Three lower bounds compared for a quartic single well

A particle on the line has H = −d²/dx² + V with V = x⁴/10 + x (ħ²/2m = 1). E₀ is its lowest energy. Bound E₀ by a solvable potential, by a factorization and by Temple's inequality.

Bounds are rounded outwards (lower ones down, upper ones up). Gaps, percentages and ratios of misses come from the rounded numbers as printed.

The harmonic potential V₀ = 9x²/25 + 108x/125 has levels eₙ = (3/5)(2n + 1) − 324/625. Since
  V − V₀ + 13/25 = x⁴/10 − 9x²/25 + 17x/125 + 13/25 = (1/10)(x² − 2)² + (1/25)(x + 17/10)² + 11/2500 ≥ 0
min–max gives E₀ ≥ 51/625 − 13/25 = −274/625.

For real W(x), integrating ‖ψ′ + Wψ‖² by parts gives H = A†A + U, with A = d/dx + W and U = V + W′ − W². As A†A ≥ 0, E₀ ≥ inf U, and a number lies under U if the difference can be written with no negative term. With W = kx² + bx + a, U = (1/10 − k²)x⁴ − 2bkx³ − (2ak + b²)x² + (−2ab + 2k + 1)x + b − a², and inf U is largest near a = 0.678, b = 0.370 and k = −0.231. For W = −x²/4 + 5x/16 + 5/8,
  W′ = 5/16 − x/2 and W² = x⁴/16 − 5x³/32 − 55x²/256 + 25x/64 + 25/64
  U = 3x⁴/80 + 5x³/32 + 55x²/256 + 7x/64 − 5/64
  U + 1/10 = (3/80)(x² + 25x/12 + 2/3)² + (1/480)(x + 5/4)² + 1/512 ≥ 0
so E₀ ≥ −1/10 = −0.1.

Let E₁ be the next level. The harmonic potential V₀ = 49x²/100 + 49x/50 has levels eₙ = (7/10)(2n + 1) − 49/100. Since
  V − V₀ + 2/3 = x⁴/10 − 49x²/100 + x/50 + 2/3 = (1/10)(x² − 5/2)² + (1/100)(x + 1)² + 19/600 ≥ 0
min–max gives E₁ ≥ 161/100 − 2/3 = 283/300 > 9/10. If E₁ ≥ ρ, then (H − E₀)(H − ρ) ≥ 0, so a state of mean energy η < ρ and variance σ² gives Temple's bounds η − σ²/(ρ − η) ≤ E₀ ≤ η.

For ψ = φ = e^(−(x + 1)²/2), Hψ = (x⁴/10 − x² − x)φ. Averaging over the normalized φ², x is Gaussian with mean −1 and variance 1/2, so ⟨x⟩ = −1, ⟨x²⟩ = 3/2, ⟨x³⟩ = −5/2, ⟨x⁴⟩ = 19/4, ⟨x⁵⟩ = −39/4, ⟨x⁶⟩ = 173/8 and ⟨x⁸⟩ = 2025/16. Then
  (ψ, Hψ) = ⟨x⁴/10 − x² − x⟩ = 19/40 − 3/2 + 1 = −1/40
  ‖Hψ‖² = ⟨x⁸/100 − x⁶/5 − x⁵/5 + x⁴ + 2x³ + x²⟩ = 81/64 − 173/40 + 39/20 + 19/4 − 5 + 3/2 = 9/64
so η = −1/40 and σ² = 9/64 − (1/40)² = 7/50. Thus E₀ ≥ −1/40 − (7/50)/(9/10 + 1/40) = −261/1480 > −0.177.

So −0.100 ≤ E₀ ≤ −0.025, a gap of 7.7% of the zero-point energy (0.969). Numerically (uncertified) E₀ ≈ −0.0494. On the same scale the lower bounds −0.439, −0.100 and −0.177 miss it by 40%, 5.2% and 13%, and the upper by 2.5%. Here the factorization comes 0.1276/0.0506 ≈ 2.5 times closer than Temple's inequality.